Weighted clusters for the spin-1/2 J–Q model on a six-coordinated tetragonal net, J = (1, 1), Q = 1

Spins 1/2 sit on an infinite six-coordinated tetragonal net. Its 3D cell has two sites (A1, A2), and A1(0,0,1) is A1 shifted by (0,0,1) cells. Each cell's six bonds form two symmetry classes:
class 1, J₁ = 1: A1–A1(0,0,1), A2–A2(0,0,1) (making chains)
class 2, J₂ = 1: A1–A2, A1–A2(−1,0,−1), A1–A2(0,1,−1), A1–A2(−1,1,1) (making separate nets)
H = Σ J Sᵢ·Sⱼ − Q Σ R counts each bond once, with Q = 1 and ħ = 1. Each cell has a term R on the rings A1–A1(0,0,1)–A2(−1,0,0)–A2(−1,0,−1), A1–A1(0,0,1)–A2(−1,1,2)–A2(−1,1,1), A1–A1(0,0,1)–A2(0,0,1)–A2 and A1–A1(0,0,1)–A2(0,1,0)–A2(0,1,−1). On a ring 1–2–3–4, R = Π₁₂Π₃₄ + Π₁₄Π₂₃, with the singlet projector Πᵢⱼ = 1/4 − Sᵢ·Sⱼ. Bound the ground-state energy per site, e.

Bounds are rounded outwards (lower ones down, upper ones up). Unless stated otherwise, gaps and percentages come from the printed numbers.

Let c₁, c₂ be the means of ⟨S·S⟩ over each class and r that of ⟨R⟩ over the rings. Then e = c₁ + 2c₂ − 2r. One bond has S·S = −3/4, 1/4 at total spin 0, 1, with levels −0.75, 0.25. R lies between 0 and 3/2. Term by term, e ≥ −3 × 0.75 − 2 × 1.5 = −5.2500.

Any state bounds e from above. These repeat a unit along the given cell vectors, perhaps with commuting or disjoint gates on top, so that interval arithmetic can evaluate them on the infinite lattice.
optimized unit | repeated by | e ≤
22 unentangled spins | (1,1,−2) (1,0,3) (1,−1,−3) | −1.5345
one 16-site and one 6-site cluster | (1,1,−2) (1,0,3) (1,−1,−3) | −1.8526
one 16-site cluster joined by four 4-site gates | (1,1,0) (1,−1,1) (1,−1,−3) | −1.9748

For Anderson's cluster bound, spread one cell's total couplings, 2 for c₁, 4 for c₂ and −4 for r, over the matching terms in a cluster, to make an operator W. Averaged over its symmetry copies, ⟨W⟩ = 2e in the ground state, so e ≥ λ/2 for its lowest eigenvalue λ. The weights can be tuned, and other terms added with weights that cancel over equivalent places, since neither changes that average. These are six of 47 clusters tried with tuned weights, each the best trade-off of bound and simplicity in its size range, except III, picked as a weaker contrast:
I, a class-2 bond with four of its ten neighbours: A1, A2, A1(0,0,1), A2(0,0,1), A2(0,0,−1), A1(1,−1,−1)
II, a class-2 bond with six of its ten neighbours: A1, A2, A1(0,0,1), A2(0,0,−1), A1(0,0,−1), A2(0,0,1), A1(1,−1,−1), A2(−1,1,1)
III, a class-1 bond with eight of its ten neighbours: A1, A1(0,0,1), A2, A2(−1,0,0), A2(0,1,0), A2(−1,1,1), A2(0,0,1), A2(−1,0,−1), A2(0,1,−1), A2(−1,1,2)
IV, A1 with its six neighbours and four further sites: A1, A1(0,0,1), A1(0,0,−1), A2, A2(−1,0,−1), A2(0,1,−1), A2(−1,1,1), A2(0,0,1), A2(−1,0,−2), A2(0,1,−2), A2(−1,1,2)
V, A1 with its six neighbours and six further sites: A1, A1(0,0,−1), A1(0,0,1), A2(−1,0,−1), A2(0,1,−1), A2, A2(−1,1,1), A2(0,0,−1), A2(−1,1,0), A2(−1,0,0), A2(0,1,0), A2(−1,0,−2), A2(0,1,−2)
VI, A1 with its six neighbours and nine further sites: A1, A1(0,0,−1), A1(0,0,1), A2(−1,0,−1), A2(0,1,−1), A2, A2(−1,1,1), A2(0,0,−1), A2(−1,1,0), A1(0,0,−2), A2(−1,0,0), A2(0,1,0), A2(−1,0,−2), A2(0,1,−2), A2(0,0,1), A2(−1,1,2)

The table has certified lower bounds on e, with the number of free weights in brackets. The gap is from a row's best bound to the best trial state's energy, relative to 1.7248, that state's depth below the infinite-temperature energy −0.25.
cluster | sites | bonds by class | equal weights | tuned weights | added pair terms | added four-site terms | gap | seconds
I | 6 | 3+3 | −4.0662 | −3.0463 (4) | −2.9873 (7) | −2.9668 (13) | 58% | 0.1
II | 8 | 4+5 | −3.7643 | −2.9553 (3) | −2.9549 (6) | −2.9549 (15) | 57% | 0.2
III | 10 | 5+8 | −3.5479 | −3.4304 (2) | −3.4304 (3) | −3.4304 (5) | 84% | 0.1
IV | 11 | 6+8 | −3.1022 | −2.5423 (2) | −2.5205 (4) | −2.5133 (10) | 31% | 0.3
V | 13 | 8+10 | −2.9754 | −2.5145 (10) | −2.3853 (26) | not run | 24% | 5
VI | 16 | 11+12 | −2.6721 | −2.4756 (14) | −2.3442 (43) | not run | 21% | 39
On VI, tuned weights close 28% of the gap from −2.6721 and added pair terms 19%. The 8 sites of II beat the 10 of III by 0.4755.

Number the sites of VI from 1 to 16. Each row's terms share its weight evenly.
for | terms | equal weight | mean in a ground state of that W | tuned weight
c₁ | 1–2 | 2/11 | −0.355 | 1.66
c₁ | 1–3 | 2/11 | −0.366 | 1.42
c₁ | 2–10 | 2/11 | −0.162 | 0.76
c₁ | 4–11, 5–12 | 4/11 | −0.458 | −0.36
c₁ | 4–13, 5–14 | 4/11 | −0.446 | −0.57
c₁ | 6–8, 7–9 | 4/11 | −0.446 | −0.55
c₁ | 6–15, 7–16 | 4/11 | −0.458 | −0.36
c₂ | 1–4, 1–5 | 2/3 | −0.237 | 2.37
c₂ | 1–6, 1–7 | 2/3 | −0.237 | 2.37
c₂ | 2–8, 2–9 | 2/3 | −0.302 | 0.04
c₂ | 2–13, 2–14 | 2/3 | −0.302 | 0.04
c₂ | 3–11, 3–12 | 2/3 | −0.300 | −0.4
c₂ | 3–15, 3–16 | 2/3 | −0.300 | −0.42
r | 2–1–4–13, 2–1–5–14 | −1 | 0.843 | −1.12
r | 2–1–6–8, 2–1–7–9 | −1 | 0.843 | −1.12
r | 1–3–11–4, 1–3–12–5 | −1 | 0.861 | −0.88
r | 1–3–15–6, 1–3–16–7 | −1 | 0.861 | −0.88
Equal weights let c₁ be −0.458 on 6–15 but −0.162 on the equivalent 2–10. Tuning gives these two terms the weights −0.18 and 0.76, and both means become −0.382 in a mixture of the tuned W's lowest states. For total Sᶻ = 0, 1, 2, 3, 4, W's lowest levels are −4.9512, −4.9512, −4.9512, −4.7794, −4.5691, and no other sector goes below the least of them. With these rounded weights, interval Cholesky factorization proves W ≥ −4.9513, so e ≥ −2.4757. The table's −2.4756 comes from a separate certificate, with the weights tuned to seven decimals.

That optimum still tells apart operators that the lattice makes equivalent. Added terms equalize the sets (a), (b) and (c) in turn, each the best of up to four tried, using ten of the 29 further free weights.
set | added terms | mean just before its turn | weight
(a) | S·S on 4–8, 4–9, 5–8, 5–9 | −0.246 | −0.25
(a) | S·S on 6–11, 6–12, 7–11, 7–12 | −0.228 | −0.21
(a) | S·S on 8–11, 8–12, 9–11, 9–12 | 0.225 | 0.46
(b) | S·S on 1–8, 1–9 | 0.136 | −0.67
(b) | S·S on 1–11, 1–12 | 0.122 | −1.25
(b) | S·S on 2–4, 2–5 | 0.164 | 0.53
(b) | S·S on 3–6, 3–7 | 0.190 | 0.77
(b) | S·S on 10–13, 10–14 | 0.222 | 0.62
(c) | S·S on 1–13, 1–14 | 0.159 | −0.13
(c) | S·S on 1–15, 1–16 | 0.142 | −0.6
(c) | S·S on 2–6, 2–7 | 0.177 | 0.29
(c) | S·S on 3–4, 3–5 | 0.186 | 0.22
(c) | S·S on 8–10, 9–10 | 0.202 | 0.22
The 17 earlier weights are now 2.01, 1.23, 1.16, −0.34, −0.72, −0.59, −0.75, 1.95, 1.86, 0.62, 0.64, −0.45, −0.62, −1.21, −0.99, −0.69, −1.11. With this rounding, W ≥ −4.7107, so e ≥ −2.3554, a gain of 0.1203. With unrounded weights, the three steps bring 52%, 42% and 6% of the gain. The table's −2.3442 comes from a separate certificate, with all 43 free weights tuned to seven decimals.

The best lower bound is the table's entry for VI with added pair terms, whose certificate isn't printed. So −2.3442 ≤ e ≤ −1.9748, which is 0.4403 to 0.8097 below the unentangled state's −1.5345. Diagonalizing 20 sites with periods (1,1,−2) (1,0,3) (1,−1,−2) gives an uncertified −2.1015.
uncertified mean | optimum of cluster VI | best trial state | difference × coefficient in e
c₁ | −0.3730 | −0.3836 | −0.0106
c₂ | −0.2329 | −0.1570 | 0.1518
r | 0.7526 | 0.6386 | 0.2280
The last column adds up to 0.3692, which differs from cluster VI's gap of 0.3694 owing to rounding.

Retuning cluster V, without added terms, at other values of Q gives these bounds, beside its uncertified means:
Q | e ≥ | c₁ | c₂ | r
0.25 | −1.3614 | −0.36 | −0.32 | 0.74
0.5 | −1.7381 | −0.37 | −0.30 | 0.76
0.75 | −2.1234 | −0.38 | −0.29 | 0.78
1.25 | −2.9095 | −0.40 | −0.26 | 0.79
1.5 | −3.3075 | −0.40 | −0.25 | 0.80
2 | −4.1092 | −0.41 | −0.24 | 0.80
Used as a trial state at another Q, the original ground state has energy e + (−2r)(Q − 1), which can't be below that row's bound. Since e ≤ −1.9748, Q = 2 gives r ≤ (−4.1092 + 1.9748)/(−2) ≤ 1.068 and Q = 0.25 gives r ≥ (−1.3614 + 1.9748)/1.5 ≥ 0.408.